Casimir bounds for spins 5/2 on a pentagonal bipyramid

All 7 sites have spin s = 5/2. H = Σ J Sᵢ·Sⱼ over 15 bonds:
J = 1 on 1–2, 1–5, 1–6, 1–7, 2–3, 2–6, 2–7, 3–4, 3–6, 3–7, 4–5, 4–6, 4–7, 5–6, 5–7
Bound E₀, the lowest of its 279,936 energies, by splitting H into solvable pieces.

Bounds are rounded outwards (lower ones down, upper ones up). Gaps, the slack and its shares come from the printed numbers.

If H is a sum of pieces, E₀ is at least the sum of their lowest eigenvalues. S(A) sums the spins on the sites A, so S(A)² = Σ s(s+1) + 2Σ Sᵢ·Sⱼ. Two such spins of sizes a and b, coupled to c (written a ⊗ b → c), have S(A)·S(B) = [c(c+1) − a(a+1) − b(b+1)]/2. Images are under the 20 symmetries generated by (2 5)(3 4), (6 7) and (1 2 3 4 5).

Minimizing each bond, E₀ ≥ −15×(5/2)×(5/2 + 1) = −131.25. That would need S₆·S(1…5) = −5×8.75 = −43.75, below its minimum −33.75.

A star is a site with some of its neighbours. A linear program shares the couplings among stars:
  0.5 S₆·S(1…5) ≥ −0.5×(5/2)×(25/2 + 1) = −16.875; likewise S₇·S(1…5)
  0.5 S₁·S(2,5,6,7) ≥ −0.5×(5/2)×(10 + 1) = −13.75; likewise S₂·S(1,3,6,7), S₃·S(2,4,6,7), S₄·S(3,5,6,7) and S₅·S(1,4,6,7)
Pairs in several pieces get their full J: 2×0.5 = 1 on 1–2, 1–6 (and pairs equivalent by symmetry). So E₀ ≥ −2×16.875 − 5×13.75 = −102.5. No weights do better: ⟨Sᵢ·Sⱼ⟩ = −7 on 1–2, 1–5, 2–3, 3–4, 4–5; −6.75 on 1–6, 1–7, 2–6, 2–7, 3–6, 3–7, 4–6, 4–7, 5–6, 5–7 obeys all such inequalities at this energy. But it makes S(1,2,6)² = 26.25 + 2×(−7 − 2×6.75) = −14.75, below its minimum 0.75.

Adding triangles:
  0.25 S(1,2,6)² ≥ 0.25×(1/2)×(3/2) = 0.1875 [10 images]
Pairs in several pieces get their full J: 2×0.5 = 1 on 1–2, 1–6 (and pairs equivalent by symmetry). Subtract the squares' s(s+1) terms, 7.5×8.75 = 65.625. So E₀ ≥ 10×0.1875 − 65.625 = −63.75. Bicliques such as S(6,7)·S(1…5) gain nothing.

S(A)², S(B)² and S(A)·S(B) commute, so mixed pieces are solvable too, bonded or not:
  S₆·S(1…5) + (177/1000) S(1…5)² is least at 5/2 ⊗ 13/2 → 4: (−75/4) + (177/1000)×(195/4) = −8097/800 [2 images]
  −(177/500) S₁·S(3,4) + (73/500) S(3,4)² is least at 5/2 ⊗ 3 → 11/2: −(177/500)×(15/2) + (73/500)×12 = −903/1000 [5 images]
Pairs in several pieces get their full J: 2×177/500 + 73/250 = 1 on 1–2; 2×177/500 − 2×177/500 = 0 on 1–3 (and pairs equivalent by symmetry). Subtract the squares' s(s+1) terms, (323/100)×(35/4) = 2261/80. So E₀ ≥ −2×8097/800 − 5×903/1000 − 2261/80 = −2651/50.

Any state's mean energy bounds E₀ from above. A collinear state with 2, 3, 5 down frustrates 1–6, 1–7, 2–3, 4–6, 4–7 and gives −10×6.25 + 5×6.25 = −31.25. In a coupled state Sᵢ acts as gᵢS(A) (projection theorem), with g = 1 at first. Joining A to B adds the energy K times the product S(A)·S(B), where K = Σ J gᵢgⱼ over the bonds between them:
  Align S(1,3) to 5: g = 1/2.
  Align S(2,4) to 5: g = 1/2.
  Align S(6,7) to 5: g = 1/2.
  S(1,3) with S(2,4), 5 ⊗ 5 → 4: product (20 − 30 − 30)/2 = −20, K = 3×1×(1/2)×(1/2) = 0.75, energy −15; g scales by 1/2 and 1/2.
  S(1,2,3,4) with S₅, 4 ⊗ 5/2 → 13/2: product (48.75 − 20 − 8.75)/2 = 10, K = 2×1×(1/4) = 0.5, energy 5; g scales by (20 + 10)/48.75 = 8/13 and 5/13.
  S(1…5) with S(6,7), 13/2 ⊗ 5 → 3/2: product (3.75 − 48.75 − 30)/2 = −37.5, K = 8×1×(2/13)×(1/2) + 2×1×(5/13)×(1/2) = 1, energy −37.5.
So E₀ ≤ −15 + 5 − 37.5 = −47.5, with S = 3/2.

method | certified E₀ | relative gap to −50.099
15 bonds | ≥ −131.250 | 162%
+ 107 stars | ≥ −102.500 | 105%
+ 10 triangles | ≥ −63.750 | 27%
+ 41 bicliques | ≥ −63.750 | 27%
7 pieces as above | ≥ −53.020 | 5.8%
best mixed pieces found (<0.1 s) | ≥ −52.990 | 5.8%
SDP, ⟨O†O⟩ ≥ 0 for O linear in the spins (4 moments, <0.1 s) | ≥ −59.579 | 19%
SDP, O quadratic (29 moments, <0.1 s) | ≥ −51.476 | 2.7%
collinear | ≤ −31.250 | 38%
coupled | ≤ −47.500 | 5.2%
matrix-product state (34 multiplets kept, S = 3/2, 0.8 s) | ≤ −50.099 | 0

Uncertified ⟨Sᵢ·Sⱼ⟩, averaged over images, in the matrix-product state (coupled state in brackets): −2.52 (−2.00) on 1–2, −3.75 (−3.75) on 1–6. The last split's slack, −50.099 + 53.02 = 2.921, divides among its pieces by how far their means in that state (from unrounded correlations) exceed their minima:
piece | mean | minimum | share with images
−0.354 S₁·S(3,4) + 0.146 S(3,4)² | −0.32 | −0.903 | 100%
S₆·S(1…5) + 0.177 S(1…5)² | −8097/800 | −8097/800 | 0%